Effective mass along ∇y from the ground state's density, in a base-centred monoclinic lattice with space group C2

In the infinite continuum, H = −∇² + (∇²√ρ)/√ρ has ground state √ρ, where

ρ = 1 + 0.25 C₁ + 0.25 C₂ + 0.5 C₃
C₁ = cos z
C₂ = cos x cos y
C₃ = cos(x − z) sin y

The coordinates are the phases of the reciprocal basis vectors, in which ∇² = ∂x² + 0.5∂x∂z + 1.25∂y² + 1.5∂z². For small k along ∇y the lowest band is φ|k|². Bound φ = m/m*, which is also a mean-field condensate's superfluid fraction at this density.

Bounds are rounded outwards (lower ones down, upper ones up). Percentages come from the printed numbers.

For periodic u, the state √ρ exp(iκ(y + u)) has energy κ²J, where J = ⟨ρ|∇(y + u)|²⟩ is a mean over the cell. The best u is exact to order κ², so φ = min J/1.25. Subdividing the cell proves 0.19 ≤ ρ ≤ 1.81, so φ ≥ 0.19. By Cauchy–Schwarz, any conserved current also gives a lower bound. A uniform one gives φ ≥ 1/⟨1/ρ⟩ ≥ 0.86, and straight streamlines (Leggett) the mean of each line's harmonic mean, φ ≥ 0.91. At fixed y, ρ averages to 1, so no u(y) improves on φ ≤ 1.

Any u has a residual r = ∇·ρ∇(y + u), and correcting it would lower J by exactly ⟨r (−∇·ρ∇)⁻¹ r⟩. Replacing ρ there by its extremes puts the minimum between J − R/0.19 and J − R/1.81, where R = ⟨r (−∇²)⁻¹ r⟩. These 13 waves are needed, with −∇²f = tf:

wave | t | mean square
f₁ = cos x sin y | 2.25 | 1/4
f₂ = cos(x − z) cos y | 3.25 | 1/4
f₃ = cos z | 1.5 | 1/2
f₄ = cos x cos y | 2.25 | 1/4
f₅ = cos(x − z) sin y | 3.25 | 1/4
f₆ = cos(x + z) sin y | 4.25 | 1/4
f₇ = cos(2x − z) | 4.5 | 1/2
f₈ = sin 2y | 5 | 1/2
f₉ = cos 2y cos z | 6.5 | 1/4
f₁₀ = cos(x − 2z) cos y | 7.25 | 1/4
f₁₁ = cos 2x sin 2y | 9 | 1/4
f₁₂ = cos(2x − z) cos 2y | 9.5 | 1/4
f₁₃ = cos(2x − 2z) sin 2y | 13 | 1/4

∇y·∇C₁ = 0, ∇y·∇C₂ = −1.25 f₁ and ∇y·∇C₃ = 1.25 f₂. So u = 0 has r = −0.3125 f₁ + 0.625 f₂ and R = 0.3125²×(1/4)/2.25 + 0.625²×(1/4)/3.25 ≈ 0.04090, giving 0.827 ≤ φ ≤ 0.982, which gains nothing from below. Next vary u in f₁ and f₂.

−∇·(C₁∇f₁) = f₅ + (5/4) f₆
−∇·(C₂∇f₁) = (5/8) f₈ + (9/8) f₁₁
−∇·(C₃∇f₁) = (1/16) f₃ + (7/16) f₇ − (11/16) f₉ − (17/16) f₁₂
−∇·(C₁∇f₂) = f₄ + (9/4) f₁₀
−∇·(C₂∇f₂) = (5/16) f₃ + (11/16) f₇ + (15/16) f₉ + (21/16) f₁₂
−∇·(C₃∇f₂) = (5/8) f₈ + (13/8) f₁₃

With coefficients c₁ and c₂, J = 1.25 + 0.15625 c₁ − 0.3125 c₂ + 0.5625 c₁² + 0.8125 c₂². Near its minimum, u = −0.14 f₁ + 0.19 f₂ has J ≈ 1.20911 and
r = 0.0025 f₁ + 0.0075 f₂ − 0.01046875 f₃ − 0.0475 f₄ + 0.035 f₅ + 0.04375 f₆ − 0.00203125 f₇ − 0.0375 f₈ − 0.09265625 f₉ − 0.106875 f₁₀ + 0.039375 f₁₁ − 0.13671875 f₁₂ − 0.154375 f₁₃.
Then R ≈ 0.00236 (its largest parts being 21% from f₁₂, 19% from f₁₃ and 17% from f₁₀), so 0.9573 ≤ φ ≤ 0.9663. The best u has the symmetry of ∇y·∇ρ, and all such waves up to a cutoff give:

symmetrized waves in u | J/1.25 ≤ | φ ≥ | φ ≤ | width/(1 − φ) | time
5 with t ≤ 3.25 | 0.9670 | 0.9583 | 0.9661 | 22% | 1 ms
15 with t ≤ 6.5 | 0.9665 | 0.9599 | 0.9658 | 17% | 1 ms
35 with t ≤ 12.25 | 0.9656 | 0.9629 | 0.9653 | 6.8% | 1 ms
80 with t ≤ 21 | 0.96501 | 0.96480 | 0.96499 | 0.54% | 2 ms
181 with t ≤ 37.25 | 0.964961 | 0.964940 | 0.964959 | 0.054% | 4 ms
400 with t ≤ 63.25 | 0.9649555 | 0.9649542 | 0.9649554 | 0.0034% | 9 ms

So 1.0363173 ≤ m*/m ≤ 1.0363187. Second order in ρ − 1 gives 1 − 0.04090/1.25, which is provably too high, by about 6.6% of 1 − φ. Along ∇x, φ lies in [0.9797, 0.9798], so that direction is lighter. Along ∇z, φ lies in [0.9441, 0.9442], so that direction is heavier.

Changing the modulation gives:

ρ | second order | certified φ
1 + 0.125 C₁ + 0.125 C₂ + 0.25 C₃ | 0.9918 | [0.9916, 0.9917]
1 + 0.25 C₂ + 0.5 C₃ | 0.9673 | [0.9659, 0.9660]
1 + 0.25 C₁ + 0.5 C₃ | 0.9760 | [0.9745, 0.9746]
1 + 0.25 C₁ + 0.25 C₂ | 0.9913 | [0.9910, 0.9911]